A particle in a polyomino of 18 squares

· · · · A ·
· · B C D ·
E · F G H I
J K L M N O
P Q · · · ·
R · · · · ·

A to R are unit squares. Bound the lowest eigenvalue λ of the continuum −∇² in the lettered region, with ψ = 0 on its walls. Where is the coarse lower bound's slack?

Bounds are rounded outwards (lower ones down, upper ones up). Gaps come from the printed bounds.

Enlarging the region lowers λ, so the enclosing 6×6 box gives λ ≥ π²(1/36 + 1/36) ≥ 0.5483. Rounding it into a disc of the same area 18 also lowers it (Faber–Krahn), so λ ≥ 2.4048²π/18 ≥ 1.009. Along a wall-to-wall chord of length ℓ, the kinetic energy is at least π²/ℓ² per unit probability. Summed over the axis-parallel chords through a point, 1/ℓ² is 1/36 + 1/16 = 13/144 in J and N; 1/16 + 1/16 = 1/8 in H; 1/36 + 1/9 = 5/36 in L and M; 1/16 + 1/9 = 25/144 in D, F and G; 1/9 + 1/9 = 2/9 in B and C; 1/36 + 1/4 = 5/18 in K and O; and no less in A, E, I, P, Q and R. So λ ≥ 13π²/144 ≥ 0.8910.

The inscribed 3×3 rectangle BCDFGHLMN gives λ ≤ 2π²/9 ≤ 2.194. A better trial state mixes the normalized ground states of two rectangles, each extended by zero: u₁ on BCDFGHLMN (3×3, level 2.194) and u₂ on FGHILMNO (4×2, level 3.085). Where they overlap, (∫uᵢuⱼ, ∫∇uᵢ·∇uⱼ) is (0.722, 1.24) for u₁u₂. These are rounded to the safe side, and ψ = 10u₁ + 3u₂ has ∫ψ² ≥ 152.32 and ∫|∇ψ|² ≤ 321.565, so λ ≤ 2.112.

Hersch's method gives each shared edge its own number p, and adds p∫ψ² over that edge to the energy on one side and −p∫ψ² on the other, which changes nothing in total. Each square then separates into intervals with these Robin coefficients at their ends (∞ at walls), and λ is at least the lowest square's level. The table gives each interval's two coefficients and its ground state, with rounded constants and coordinates measured within the square, and adds up the exact levels, each rounded down.

square | x ends: ground state | y ends: ground state | level ≥
A | (∞, ∞): sin(πx) | (−2.85, ∞): sinh(2.83(1−y)) | 9.869 − 8.011 = 1.858
B | (∞, −0.71): sin(0.906x) | (−0.63, ∞): sin(1.02(1−y)) | 0.821 + 1.031 = 1.852
C | (0.71, 0.1): cos(0.829x − 0.71) | (−0.58, ∞): sin(1.08(1−y)) | 0.686 + 1.159 = 1.845
D | (−0.1, ∞): sin(1.50(1−x)) | (−0.92, 2.85): sinh(0.652(1−y) + 0.23) | 2.263 − 0.426 = 1.837
E | (∞, ∞): sin(πx) | (−2.85, ∞): sinh(2.83(1−y)) | 9.869 − 8.011 = 1.858
F | (∞, −0.65): sin(0.990x) | (0.32, 0.63): cos(0.928y − 0.33) | 0.979 + 0.861 = 1.840
G | (0.65, 0.23): cos(0.887x − 0.63) | (0.58, 0.58): cos(1.03y − 0.51) | 0.785 + 1.056 = 1.841
H | (−0.23, 1.44): sin(0.786(1−x) + 0.50) | (0.49, 0.92): cos(1.11y − 0.42) | 0.618 + 1.229 = 1.847
I | (−1.44, ∞): sinh(1.20(1−x)) | (0.46, ∞): sin(1.82(1−y)) | −1.442 + 3.307 = 1.865
J | (∞, −0.62): sin(1.03x) | (−0.35, 2.85): sin(0.894(1−y) + 0.30) | 1.057 + 0.798 = 1.855
K | (0.62, −1.7): cosh(1.75x + 0.37) | (1.66, ∞): sin(2.21(1−y)) | −3.062 + 4.902 = 1.840
L | (1.7, −0.6): sin(0.242x + 0.14) | (∞, −0.32): sin(1.34y) | 0.058 + 1.783 = 1.841
M | (0.6, 0.16): cos(0.822x − 0.63) | (∞, −0.58): sin(1.08y) | 0.676 + 1.159 = 1.835
N | (−0.16, 0.87): cos(0.677x + 0.23) | (∞, −0.49): sin(1.18y) | 0.458 + 1.382 = 1.840
O | (−0.87, ∞): sin(0.616(1−x)) | (∞, −0.46): sin(1.21y) | 0.380 + 1.455 = 1.835
P | (∞, −1.01): sinh(0.173x) | (2.85, 0.35): sin(1.37y + 0.45) | −0.031 + 1.882 = 1.851
Q | (1.01, ∞): sin(2.03(1−x)) | (∞, −1.66): sinh(1.50y) | 4.129 − 2.261 = 1.868
R | (∞, ∞): sin(πx) | (∞, −2.85): sinh(2.83y) | 9.869 − 8.011 = 1.858

Hence λ ≥ 1.835, set by M and O. Subdividing tightens this. Each row below uses the optimal p on its grid for the lower bound, and Rayleigh–Ritz with piecewise biquadratic functions for the upper one. Graded parts grow as 1:3:5:… from both ends.

parts per side | numbers p | functions | lower | upper | gap/upper | time
1 | 23 | 47 | 1.843 | 1.930 | 4.5% | 20 ms
2 equal | 118 | 237 | 1.875 | 1.919 | 2.3% | 40 ms
4 equal | 524 | 1049 | 1.894 | 1.915 | 1.1% | 60 ms
8 equal | 2200 | 4401 | 1.9046 | 1.9136 | 0.47% | 0.3 s
8 graded | 2200 | 4401 | 1.9082 | 1.9128 | 0.24% | 0.2 s
16 graded | 9008 | 18017 | 1.9113 | 1.9127 | 0.073% | 1.5 s

The certificate's 1.835 closes 91% of the gap between Faber–Krahn's 1.009 and the upper bound 1.9127.

With undivided squares, the best p makes all 18 levels equal, and their Lagrange multipliers act as probabilities. On the best trial state the 18 inequalities have a total slack of 1.9127 − 1.843 ≈ 0.070. The shares, uncertified, are:

square | multiplier | trial probability | slack
G | 29.7% | 31.0% | 1.0%
H | 19.7% | 19.1% | 45.6%
M | 9.7% | 10.5% | 0.1%
C | 9.7% | 9.6% | 2.9%
F | 8.2% | 8.5% | 2.0%
N | 7.6% | 7.7% | 1.1%
D | 5.3% | 4.7% | 16.3%
L | 3.6% | 3.2% | 17.5%
B | 2.4% | 2.6% | <0.1%
I | 2.1% | 1.8% | 6.7%
O | 1.5% | 1.2% | 0.5%
K | 0.3% | 0.1% | 4.3%
A | 0.1% | <0.1% | 1.7%
the other five together | 0.1% | <0.1% | 0.3%